Temple and Schur bounds for Cr₄ as a butterfly

All 4 sites are Cr³⁺ (s = 3/2). H = Σ J Sᵢ·Sⱼ over 5 bonds (model values, cm⁻¹):
J = 16 on 1–2
J = 9 on 2–4
J = 8 on 1–3, 1–4, 2–3
Bound E(S), the lowest energy of total spin S, and find the ground state's spin.

Bounds are rounded outwards (lower ones down, upper ones up), and the terms of Schur's sum are rounded up. Errors and differences come from the printed numbers.

With S(…) summing spins, H is H₀ = 16 S₁·S₂ + 8 S(1,2)·S(3,4) plus V = S₂·S₄. If S(1,2) and S(3,4) have spins a and b, H₀ has Kambe's levels ε = 4 a(a+1) − 4 b(b+1) + 4 S(S+1) − 60. Also S₂·S₄ ≥ −(3/2)×(3/2 + 1) = −3.75.

By Weyl, a sector's nth level is at least its nth ε − 3.75; ρ is this bound for n = 2. Its first Kambe state has ⟨H⟩ = η ≥ E, where each bond of V adds J × projection factors × the dot product of the groups it joins. V's squared elements w to other states follow from 6j symbols, and only nonzero ones are listed. Temple gives E ≥ η − Σw/(ρ − η) if η < ρ. The Schur complement gives E ≥ L if L < ρ and Σ w/(ε − 3.75 − L) ≤ η − L.

S = 1, 9 multiplets: (a, b) = (2, 3) at ε = −76, (1, 2) at −68, (0, 1) at −60, (1, 1) at −52, …
  η = −76 + 1×(1/2)×(1/2)×(−8) = −78, and ρ = −71.75.
  To (1, 2) at −68: w = 63/50 = 1.26
  To (2, 2) at −52: w = 7/40 = 0.175
  To (3, 3) at −52: w = 1/4 = 0.25
  To (3, 2) at −28: w = 1/400 = 0.0025
  Temple: E ≥ −78 − 1.6875/6.25 ≥ −78.270.
  Schur: L = −78.214 works, as 1.26/6.464 + 0.175/22.464 + 0.25/22.464 + 0.0025/46.464 ≤ 0.19493 + 0.0078 + 0.01113 + 0.00006 = 0.21392 ≤ 0.214.

S = 2, 11 multiplets: (a, b) = (1, 3) at ε = −76, (0, 2) at −60, (2, 3) at −60, (1, 2) at −52, …
  η = −76 + 1×(1/2)×(1/2)×(−4) = −77, and ρ = −63.75.
  To (0, 2) at −60: w = 21/16 = 1.3125
  To (2, 3) at −60: w = 6/5 = 1.2
  To (1, 2) at −52: w = 7/40 = 0.175
  To (2, 2) at −36: w = 3/50 = 0.06
  Temple: E ≥ −77 − 2.7475/13.25 ≥ −77.208.
  Schur: L = −77.197 works, as 1.3125/13.447 + 1.2/13.447 + 0.175/21.447 + 0.06/37.447 ≤ 0.0977 + 0.0893 + 0.0082 + 0.0017 = 0.1969 ≤ 0.197.

Diagonalization certifies −78.151095 ≤ E(1) ≤ −78.151094. Errors from that upper end, relative to η − E ≈ −78 + 78.151094 = 0.151094, with Schur and Ritz keeping the lowest Kambe states exactly:
  Weyl: ≥ −79.75 (1058%)
  Temple: ≥ −78.270 (79%)
  1 state: ≥ −78.214 (42%), ≤ −78 (100%)
  2 states: ≥ −78.1530 (1.3%), ≤ −78.134 (11%)
  3 states: ≥ −78.1525 (0.93%), ≤ −78.136 (10%)
  6 states: ≥ −78.151097 (<0.01%), ≤ −78.15099 (0.069%)
Second-order perturbation theory, −78 − 1.26/8 − 0.175/24 − 0.25/24 − 0.0025/48 ≈ −78.175, is too low by 16% of η − E.

For other spins Weyl gives E(0) ≥ −63.75 from (0, 0), E(3) ≥ −63.75 from (0, 3), E(4) ≥ −23.75 from (1, 3), and no less for the rest. So S = 1 is lowest, by between −77.197 + 78.151094 = 0.954094 and −77 + 78.151095 = 1.151095 cm⁻¹.